A lower bound from overlapping impurity models for a 16-site piece of the square lattice in the Hubbard model

The sites, with one orbital each, lie on a square grid:

     1   2
 3   4   5   6   7   8
         9      10  11
        12  13  14
        15  16

The 19 nearest-neighbour bonds are 1–2, 3–4–5–6–7–8, 10–11, 12–13–14, 15–16, 1–4, 2–5, 5–9, 7–10, 8–11, 9–12, 10–14, 12–15 and 13–16. The Hamiltonian is H = −t Σ hᵢⱼ + U Σ nᵢ↑nᵢ↓, where hᵢⱼ = Σσ (c†ᵢσ cⱼσ + h.c.) hops along a bond. Here t = 1 and U = 4, so energies are in units of t.

We bound E₀, the lowest energy of this finite lattice model with 10 electrons, by writing H as small impurity models plus free electrons.

Bounds are rounded outwards (lower ones down, upper ones up). Gaps and their percentages come from the printed numbers.

The one-electron levels are ±2.553, ±2.232, ±2.136, ±1.203, ±0.820, ±0.662, ±0.616 and 0 (twice), so 10 free electrons close a shell below a gap of 0.158. The best determinant found, which breaks spin symmetry with |n↑ − n↓| up to 0.68, gives −12.447 and a matrix-product state of bond dimension 320 gives E₀ ≤ −13.954. The difference, 1.507, serves as the correlation energy.

Let P be the spin-summed density matrix of free electrons at a temperature τ. For τ = 2, the best of seven tried for single sites, the chemical potential is −1.79 and the occupations, each rounded from its full value, are 1.19, 1.11, 1.09, 0.85, 0.76, 0.73, 0.71, 0.58 (×2), 0.46, 0.45, 0.43, 0.37, 0.25, 0.24 and 0.20. In P, site i is tied to just one other orbital, its bath fᵢ ∝ Σ Pᵢⱼcⱼ over j ≠ i. Since 4n↑n↓ = 2(n − 1)² + 2(n − 1), we take from H, for each site, the two-orbital piece 2(nᵢ − 1)² − vΣσ(c†ᵢσfᵢσ + h.c.) + a(nᵢ − 1) + b(Σσ f†ᵢσfᵢσ − 1), with fᵢ normalized. What remains has no interaction, and the lowest energies of all the parts add up to a lower bound, although the fᵢ overlap. A piece's lowest energy is taken over all electron numbers. Below, fᵢ is row i of 100P, rounded and without its smallest entries, for the first of the equivalent sites; v, a and b are tuned; and the slack is the piece's mean in the symmetry-averaged trial state less its bound.

sites | fᵢ ∝ | v | a | b | energy ≥ | slack
1 | 20c₂ + 20c₄ + 4c₅ + 2c₃ | 0.62 | 2.21 | 0.35 | −0.9040 | 0.140
2 | 20c₁ + 19c₅ + 4c₄ + 2c₆ + 2c₉ | 0.56 | 2.21 | 0.3 | −0.8211 | 0.175
3 | 20c₄ + 2c₁ + 2c₅ | 0.28 | 2.14 | 0.13 | −0.4189 | 0.134
4 | 20c₁ + 20c₃ + 19c₅ + 4c₂ + 2c₆ + 2c₉ | 0.71 | 1.94 | 0.43 | −0.9361 | 0.130
5 | 20c₆ + 20c₉ + 19c₂ + 19c₄ + 4c₁ + 2c₃ + 2c₇ + 2c₁₂ | 0.96 | 2.03 | 0.63 | −1.3394 | 0.095
6, 9 | 20c₅ + 20c₇ + 2c₂ + 2c₄ + 2c₈ + 2c₉ + 2c₁₀ | 0.6 | 2.2 | 0.33 | −0.8711 | 0.142
7, 12 | 20c₆ + 20c₈ + 19c₁₀ + 4c₁₁ + 2c₅ + 2c₁₄ | 0.82 | 2.15 | 0.51 | −1.1696 | 0.084
8, 15 | 20c₇ + 20c₁₁ + 4c₁₀ + 2c₆ | 0.59 | 2.18 | 0.33 | −0.8498 | 0.102
10, 13 | 20c₁₁ + 20c₁₄ + 19c₇ + 4c₈ + 2c₆ + 2c₁₃ | 0.81 | 2.09 | 0.5 | −1.1306 | 0.089
11, 16 | 20c₈ + 20c₁₀ + 4c₇ + 2c₁₄ | 0.6 | 2.19 | 0.33 | −0.8672 | 0.089
14 | 20c₁₀ + 20c₁₃ + 2c₇ + 2c₁₁ + 2c₁₂ + 2c₁₆ | 0.68 | 2.2 | 0.39 | −0.9821 | 0.172

The 16 pieces add up to at least −15.1782. H's one-body matrix less theirs has eigenvalues e = −3.473, −3.182, −3.121, −2.587, −2.474, −2.470, −2.469, −2.462, −2.429, −2.399, −2.391, −2.381, −2.279, −2.271, −2.235 and −1.957, and the remainder is Σ e(n − 1) over those orbitals, plus (U/2)(10 − 16) = −12. With 10 electrons Σ e(n − 1) is at least 10.906, so E₀ ≥ −12 + 10.906 − 15.1782 = −16.2722. The 16 pieces' slacks add up to 1.858, which is 80% of the 2.3182 between this and the upper bound. The pieces take so much hopping that the gap at the Fermi level shrinks from 0.158 to almost nothing in the remainder.

With P unrounded, τ sets how far the baths reach. A piece can also be a bond with its baths (orthogonalized to it and each other), any one-body terms and tuned shares of U. Each bound is found and verified in about 0.3 s for sites and 1.3 s for bonds, and gaps are shares of the correlation energy.

τ | neighbours' share of Σ Pᵢⱼ², i ≠ j | E₀ ≥ from 16 sites | gap | E₀ ≥ from 19 bonds | gap
0.1 | 75% | −16.509 | 170% | −15.370 | 94%
0.2 | 79% | −16.357 | 159% | −15.307 | 90%
0.3 | 81% | −16.289 | 155% | −15.224 | 84%
0.5 | 86% | −16.274 | 154% | −15.106 | 76%
0.7 | 90% | −16.268 | 154% | −15.053 | 73%
1 | 94% | −16.235 | 151% | −15.062 | 74%
2 | 98% | −16.158 | 146% | −15.219 | 84%

Without baths, the bounds and gaps are −17.889 (261%) for sites, −17.278 (221%) for bonds, −16.531 (171%) for triples and −15.503 (103%) for connected sets of four. At best, −15.053 ≤ E₀ ≤ −13.954. At other U, the best of those temperatures give:

U | best determinant | E₀ ≤ | τ | E₀ ≥ from sites | gap | τ | E₀ ≥ from bonds | gap
0.5 | −17.0593 | −17.1068 | 0.1 | −17.4490 | 720% | 0.1 | −17.2669 | 337%
1 | −16.243 | −16.427 | 0.1 | −17.156 | 396% | 0.1 | −16.789 | 197%
2 | −14.788 | −15.346 | 0.2 | −16.762 | 254% | 0.5 | −16.066 | 129%
8 | −9.933 | −12.596 | 2 | −15.404 | 105% | 1 | −14.062 | 55%